Hydrogen in a hard sphere with an electric field and a magnetic field

In atomic units and without spin, H = ½(p + A)² − 1/r + 0.3z, with A = 0.1(−y, x, 0), in the continuum ball r < 4, with ψ = 0 at its wall. Enclose E, the lowest level with L_z = −2. Levels are counted within that sector.

Bounds are rounded outwards (lower ones and floors down, upper ones up). Gaps come from the printed numbers.

Split off U = 0.3z + 0.005(x² + y²), which is at least −1.2 in the ball. The rest, including 0.1L_z, separates, and local energies bound its first levels:
level | orbital | at least | with U = −1.2
1 | 3d | 0.4213 | −0.7787
2 | 4f | 0.9430 | −0.2570
3 | 5g | 1.5299 | 0.3299
4 | 4d | 1.8684 | 0.6684
5 | 6h | 2.1869 | 0.9869

Try f = r²(4 − r)Y(2, −2), where Y(ℓ, m) are normalized spherical harmonics with Condon–Shortley signs.
  zY(2, −2) = r[(√7/7)Y(3, −2)], and ⟨r⟩ = 14/5.
  (x² + y²)Y(2, −2) = r²[(6/7)Y(2, −2) − (2√3/21)Y(4, −2)], and ⟨r²⟩ = 448/55.
With ⟨½p²⟩ = 9/8 and ⟨1/r⟩ = 3/8, E ≤ 1.125 − 0.375 − 0.2 + 48/1375 ≤ 0.5850, and the variance is 0.6905. Temple's bound E ≥ ⟨H⟩ − variance/(ρ − ⟨H⟩) needs a floor ρ under level 2 but above ⟨H⟩, and −0.2570 is too low.

To raise it, replace U by sU − 1.2(1 − s), so that every level rises with s. A floor ρ for one level then stays valid at larger s. There, each negative root of (H − ρ)v = μ(H − ρ)²v in a basis gives a floor ρ + 1/μ for one of the levels below (Lehmann). With 105 polynomials, and each s chosen beforehand from their Ritz values:
s | floor used | new floors, from level 1 | seconds, given the matrices
0.25 | 0.9869 for level 5 | −0.4818, 0.0449, 0.6342, 0.9709 | 0.005
0.5 | 0.9709 for level 4 | −0.2048, 0.3379, 0.9346 | 0.005
1 | 0.9346 for level 3 | 0.2949, 0.8959 | 0.005
With ρ = 0.8959 as the floor for level 2, the single function f gives E ≥ 0.58491 − 0.6905/0.3110 ≥ −1.7. Three orthogonal functions, each normalized, do better:
function | row of H | row of H² | coefficient
r²(4 − r)Y(2, −2) | 0.585, 0.510, 0.324 | 1.0326, 3.0244, 0.6414 | 20
r²(4 − r)(r − 14/5)Y(2, −2) | 0.510, 2.385, 0.117 | 3.0244, 12.7022, 0.8274 | −5
r³(4 − r)Y(3, −2) | 0.324, 0.117, 1.206 | 0.6414, 0.8274, 3.2932 | −1
That mixture has ⟨H⟩ ≈ 181.041/426 ≈ 0.425, ⟨H²⟩ ≈ 111.6262/426 ≈ 0.2620 and variance 0.0814, so 0.25 ≤ E ≤ 0.43.

Lehmann's lower bound is Temple's for the best mixture. Here it and Ritz's upper bound use polynomials in r, x, y and z that vanish at the wall, and Δ ≈ 0.601 is the distance to level 2.
degree | functions | Lehmann from 0.8959 | Ritz | gap/Δ | seconds, given the matrices
3 | 1 | −1.7 | 0.6 | 3.8 | 0.004
4 | 3 | 0.255 | 0.355 | 0.17 | 0.004
5 | 6 | 0.291 | 0.304 | 0.022 | 0.004
6 | 10 | 0.2944 | 0.2958 | 0.0023 | 0.004
7 | 15 | 0.294922 | 0.295018 | 1.6e-4 | 0.004
9 | 28 | 0.2949614 | 0.2949628 | 2.3e-6 | 0.005
11 | 45 | 0.2949626862 | 0.2949626909 | 7.8e-9 | 0.006
The first floor, −0.2570, is below E itself.

The best function has ⟨z⟩ ≈ −0.973 (f has 0) and ⟨x² + y²⟩ ≈ 5.29 (f has 6.98), and its largest weights are 0.76370 on Y(2, −2), 0.21323 on Y(3, −2), 0.02186 on Y(4, −2), 0.00117 on Y(5, −2) and 3.8e-5 on Y(6, −2) (uncertified).

Scaling the applied fields:
factor | steps in s | level 2's floor before | after | lower | upper
0.1 | 1 | 1.0030 | 1.1226 | 0.600013 | 0.600014
0.3 | 1 | 0.7230 | 1.0789 | 0.549342 | 0.549343
0.7 | 2 | 0.1630 | 0.9803 | 0.417590 | 0.417591
1 | 3 | −0.2570 | 0.8959 | 0.294962 | 0.294963
1.3 | 4 | −0.6770 | 0.8024 | 0.155093 | 0.155094